The 2pσ level of C⁵⁺ beside an antiproton at R = 2.5 bohr

An electron in ℝ³ has H = −½Δ − 6/r_A + 1/r_B in atomic units, with A and B fixed 2.5 apart. In ξ = (r_A+r_B)/2.5 and η = (r_B−r_A)/2.5, 2pσ has axial angular momentum m = 0, no node in ξ and one node in η. We enclose the 2pσ eigenvalue E.

Bounds are rounded outwards (lower ones down, upper ones up). Gaps and percentages come from the printed numbers, unless stated otherwise.

At R = 0 the level is the 2p state of charge 5, at −25/8. At large R, 2pσ becomes A's n = 2 parabolic state with n₁ = 0, n₂ = 1, at −9/2. The multipole series −9/2 + 1/R + 1/(2R²) + 1/(6R³) estimates −4.0093, without proof.

With E = −(8/25)p², 2r_Ar_B(H−E) splits into
X = −∂(ξ²−1)∂ + p²(ξ²−1) − 12.5ξ on ξ > 1 and Y = −∂(1−η²)∂ + p²(1−η²) − 17.5η on |η| < 1.
Let α be X's lowest eigenvalue, and β Y's second. Both grow with p, and they cancel at the p of 2pσ. So any p and λ with α ≥ λ ≥ −β prove E ≥ −(8/25)p², and the reverse inequalities prove the reverse.

For a lower bound take p = 3.55 and λ = −6.23, and put ν = 12.5/2p = 125/71 and x = 7.1(ξ−1). Expand in Laguerre functions, f = e^(−x/2) Σ cₖLₖ(x). X is the diagonal 14.2(k+1/2) − ν(ν−1) − 12.5, plus D†D with D = x d/dx + x/2 − 54/71. D†D is a sum of squares that link neighbouring k. Dropping the squares that reach k ≥ 2 can only lower X + 6.23. It leaves a diagonal tail ≥ 27.8 and this form, exact in the proof and rounded here:
−0.5090c₀² + 13.69c₁² + (0.7606c₀ + c₁)².
Gaussian elimination, here and below on the exact form, gives the pivots 0.0694 (c₀), 6.36 (c₁). Each negative one counts an eigenvalue under λ, and with no negative pivot, α ≥ −6.23.

On series Σ (2l+1)uₗPₗ(η) of Legendre polynomials, Y − 6.23 has the form Σ [(2l+1)(l²+l−23.73)uₗ² + 17.5(l+1)(uₗ−uₗ₊₁)² + 12.6025(l+1)(l+2)(uₗ−uₗ₊₂)²/(2l+3)]. Dropping the squares that reach l ≥ 9 leaves a tail ≥ 66.27 and this symmetric 9×9 band matrix:
l | diagonal | to l+1 | to l+2 | pivot
0 | 2.172 | −17.5 | −8.402 | 2.17
1 | 2.433 | −35 | −15.12 | −139
2 | 28.86 | −52.5 | −21.60 | 72.5
3 | 83.52 | −70 | −28.01 | 61.6
4 | 179.9 | −87.5 | −34.37 | 63.5
5 | 330.2 | −105 | −40.72 | 72.0
6 | 546.4 | −122.5 | −47.05 | 114
7 | 787.3 | −140 | – | 340
8 | 1008 | – | – | 832
With one negative pivot, β ≥ 6.23 and E ≥ −(8/25)(3.55)² ≥ −4.033.

For an upper bound keep every square, but set the coefficients with k ≥ 2 or l ≥ 9 to zero, which can only raise α and β. At p = 3.53, λ = −6.2 and ν = 625/353, X + 6.2 gives
−0.6043c₀² + 13.52c₁² + (0.7705c₀ + c₁)² + (−0.2295c₁)²,
which is about −0.011 at (c₀, c₁) = (1, 0), so α < −6.2. Y − 6.2 gives Σ [(2l+1)(l²+l−23.7)uₗ² + 17.5(l+1)(uₗ−uₗ₊₁)² + 12.4609(l+1)(l+2)(uₗ−uₗ₊₂)²/(2l+3)]:
l | diagonal | to l+1 | to l+2 | pivot
0 | 2.107 | −17.5 | −8.307 | 2.11
1 | 2.353 | −35 | −14.95 | −143
2 | 28.67 | −52.5 | −21.36 | 71.6
3 | 83.24 | −70 | −27.69 | 60.6
4 | 179.5 | −87.5 | −33.98 | 61.0
5 | 329.7 | −105 | −40.26 | 60.4
6 | 545.9 | −122.5 | −46.52 | 21.9
7 | 840.0 | −140 | – | −1787
8 | 1224 | – | – | 1359
With 2 negative pivots, β < 6.2 and E < −3.987.

Keeping N Laguerre and L Legendre terms, and tuning p, gives these bounds on E. The spreads are the distances between the two bounds on α, and on β, at the true p.
N | L | α spread | β spread | lower | upper | gap/(−E) | time
0 | 0 | – | – | −61.7 | none | – | 6 ms
2 | 3 | 0.0002 | 19 | −25.1 | −2.1 | 573% | 9 ms
2 | 5 | 0.0002 | 4 | −5.30 | −3.67 | 41% | 7 ms
2 | 7 | 0.0002 | 0.3 | −4.11 | −4.00 | 2.7% | 9 ms
2 | 9 | 0.0002 | 0.003 | −4.0144 | −4.0132 | 0.030% | 10 ms
2 | 11 | 0.0002 | 1×10⁻⁵ | −4.013334 | −4.013277 | 0.0014% | 10 ms
3 | 11 | 9×10⁻⁷ | 1×10⁻⁵ | −4.0132878 | −4.0132839 | 9.7×10⁻⁵% | 10 ms
3 | 13 | 9×10⁻⁷ | 1×10⁻⁸ | −4.01328439 | −4.01328408 | 7.7×10⁻⁶% | 10 ms
The first row, with no squares, solves 2p + 6.25/p − 39.0625/p² = 28. With long cuts but one whole group of squares omitted, the bound is −19.1 without 17.5(1−η) (376% too low), −15.3 without p²(1−η²) (281% too low) and −4.19 without D†D (4.4% too low). The estimate −4.0093 was 0.099% too high.

Uncertified, the eigenfunctions of X and Y for 2pσ have ⟨ξ⟩ = 1.157, ⟨ξ²⟩ = 1.362, ⟨η⟩ = 0.597 and ⟨η²⟩ = 0.435. So ⟨1/r_A⟩ = (4/5)(1.157 + 0.597)/(1.362 − 0.435) = 1.51, ⟨1/r_B⟩ = (4/5)(1.157 − 0.597)/(1.362 − 0.435) = 0.483. Their unrounded values give ⟨−½Δ⟩ = 4.58 and, by the virial theorem, dE/dR = −0.23.

Stretching the pair in 2pσ, cuts that reach a gap of 0.01% before rounding give:
R | p | N | L | E
1.2 | 1.6 | 2 | 8 | [−3.4011, −3.4009]
2.5 | 3.5 | 2 | 10 | [−4.0134, −4.0132]
4 | 5.8 | 2 | 12 | [−4.2167, −4.2165]
6 | 8.8 | 2 | 14 | [−4.3189, −4.3187]
10 | 15 | 2 | 18 | [−4.3950, −4.3948]
20 | 30 | 2 | 24 | [−4.4491, −4.4486]